Certified bond orders and charges of a C₁₂H₁₀ hydrocarbon with one pentagon and one heptagon in the Hubbard model

The molecule is C₁₂H₁₀, with the SMILES C=C1C=CC2=CC(=C)C=C2C=C1. Its 12 carbons, numbered in that order, have one π orbital each, and the 13 bonds are 1–2–…–8, 9–10–11–12, 2–12, 5–10 and 7–9. The Hamiltonian is H = −t Σ hᵢⱼ + U Σ nᵢ↑nᵢ↓, where hᵢⱼ = Σσ (c†ᵢσ cⱼσ + h.c.) hops along a bond. Here t = 1 and U = 2, so energies are in units of t.

Consider the lowest state of this finite lattice model with 12 π electrons and total spin S = Sᶻ = 0, or the equal mixture if there are several. We bound its expectation values of 12 local operators X, such as h₃₄, n₆, n₈↑n₈↓ and S₃·S₄. A bond's order is ⟨hᵢⱼ⟩/2.

Bounds are rounded outwards (lower ones down, upper ones up, after a tiny safety margin that can shift even round values). Ratios and percentages come from the printed numbers.

The Hückel levels are −2.366, −1.882, −1.356, −1.270, −0.477, −0.327, 0.181, 0.738, 0.804, 1.837, 2.022 and 2.095, so 12 free electrons close a shell below a gap of 0.508. Atom by atom, the frontier orbitals are (0.61, 0.20, −0.27, −0.29, 0.18, 0.17, −0.12, −0.38, 0.17, 0.18, −0.29, −0.27) at −0.327 and (0.41, −0.07, −0.20, 0.11, 0.18, −0.32, −0.12, 0.66, −0.32, 0.18, 0.11, −0.20) at 0.181. A Lanczos vector of spin 0 over 853,776 determinants shows that the lowest singlet has ⟨H⟩ ≤ −10.2814, against −9.4809 for the best determinant found, a correlation energy of 0.8005. So that singlet's ⟨X⟩ lies between the least and greatest values over all moments that obey its ceiling on ⟨H⟩, make ⟨A†B⟩ a positive semidefinite matrix, and have ⟨A†Z⟩ = 0 for Z = Σnᵢ − 12 and the total Sᶻ and S⁺. They are also invariant under spin rotations and the symmetry (3↔12, 4↔11, 5↔10, 6↔9). A and B run over 1, cᵢσ, nᵢ, nᵢ↑nᵢ↓, cᵢ↑cᵢ↓ and the spins Sᵢ and the families below, together with adjoints, spin-rotated images and i ↔ j.

level | added | moments | ⟨H⟩ ≥ | room under the ceiling | room/correlation energy | seconds for all X
1 | nᵢ↓cᵢ↑ on the 12 atoms | 388 | −10.9609 | 0.6795 | 85% | 3.1
2 | Sᶻᵢcⱼ↑ + S⁻ᵢcⱼ↓ on the 13 bonds | 811 | −10.5918 | 0.3104 | 39% | 14
3 | Sᶻᵢcₖ↑ + S⁻ᵢcₖ↓ on the 18 pairs i, k two bonds apart | 1814 | −10.4515 | 0.1701 | 21% | 90
4 | stationarity conditions, ⟨[H, A†B]⟩ = 0, true of any eigenstate, for A and B of the form cᵢ↑ or nᵢ↓cᵢ↑ | 1915 | −10.4505 | 0.1691 | 21% | 120

Each end of each interval on ⟨X⟩ has its own verified certificate.

X | free electrons | level 1 | level 2 | level 3 | level 4 | symmetry-averaged trial state
h₁₂ | 1.537 | [0.07, 1.95] | [0.51, 1.84] | [0.737, 1.750] | [0.866, 1.653] | 1.399
h₂₃ | 0.884 | [0.20, 1.37] | [0.42, 1.27] | [0.534, 1.184] | [0.656, 1.097] | 0.852
h₃₄ | 1.593 | [0.54, 1.85] | [0.89, 1.75] | [1.070, 1.691] | [1.137, 1.620] | 1.463
h₄₅ | 0.940 | [0.21, 1.62] | [0.46, 1.44] | [0.574, 1.306] | [0.702, 1.183] | 0.912
h₅,₁₀ | 0.809 | [−0.23, 1.66] | [0.06, 1.38] | [0.224, 1.198] | [0.442, 1.035] | 0.692
h₃₄ − h₅,₁₀ | 0.784 | [−0.56, 1.70] | [−0.11, 1.42] | [0.131, 1.263] | [0.302, 1.035] | 0.771
n₆ | 1.094 | [0.64, 1.42] | [0.77, 1.32] | [0.848, 1.252] | [0.940, 1.145] | 1.057
n₈ | 0.722 | [0.33, 1.60] | [0.51, 1.35] | [0.619, 1.246] | [0.755, 1.123] | 0.920
n₆↑n₆↓ | 0.299 | [0.00, 0.46] | [0.03, 0.38] | [0.069, 0.334] | [0.096, 0.285] | 0.201
n₈↑n₈↓ | 0.130 | [−0.01, 0.61] | [−0.01, 0.39] | [0.005, 0.302] | [0.043, 0.244] | 0.103
S₃·S₄ | −0.238 | [−0.68, 0.68] | [−0.53, −0.11] | [−0.473, −0.168] | [−0.458, −0.188] | −0.343
S₅·S₁₀ | −0.061 | [−0.67, 0.67] | [−0.40, 0.13] | [−0.275, 0.077] | [−0.263, 0.067] | −0.058

Level 3 proves that bond 3–4 has a higher order than 5–10. No level proves that the interaction lowers ⟨n₈↑n₈↓⟩, that the interaction lowers ⟨S₃·S₄⟩, that atom 6 has a negative π charge or that atom 8 has a positive π charge, as in the trial state. Subtracting level 4's intervals of h₃₄ and h₅,₁₀ would give [0.102, 1.178], 1.47 times as wide as bounding the difference itself. Stationarity narrows the intervals by 6% for S₅·S₁₀ up to 49% for n₆.

A worse trial state raises the ceiling. At level 3 the interval for h₅,₁₀ then grows like this:

ceiling raised by | room | interval | width/√room
0 | 0.1701 | [0.224, 1.198] | 2.4
0.2 | 0.3701 | [−0.011, 1.406] | 2.3
0.5 | 0.6701 | [−0.263, 1.613] | 2.3
3 | 3.1701 | [−1.403, 2.001] | 1.9

From the first row to the third, the width goes as the room to the power 0.48, near the ½ expected if the least energy at fixed ⟨X⟩ is quadratic in ⟨X⟩.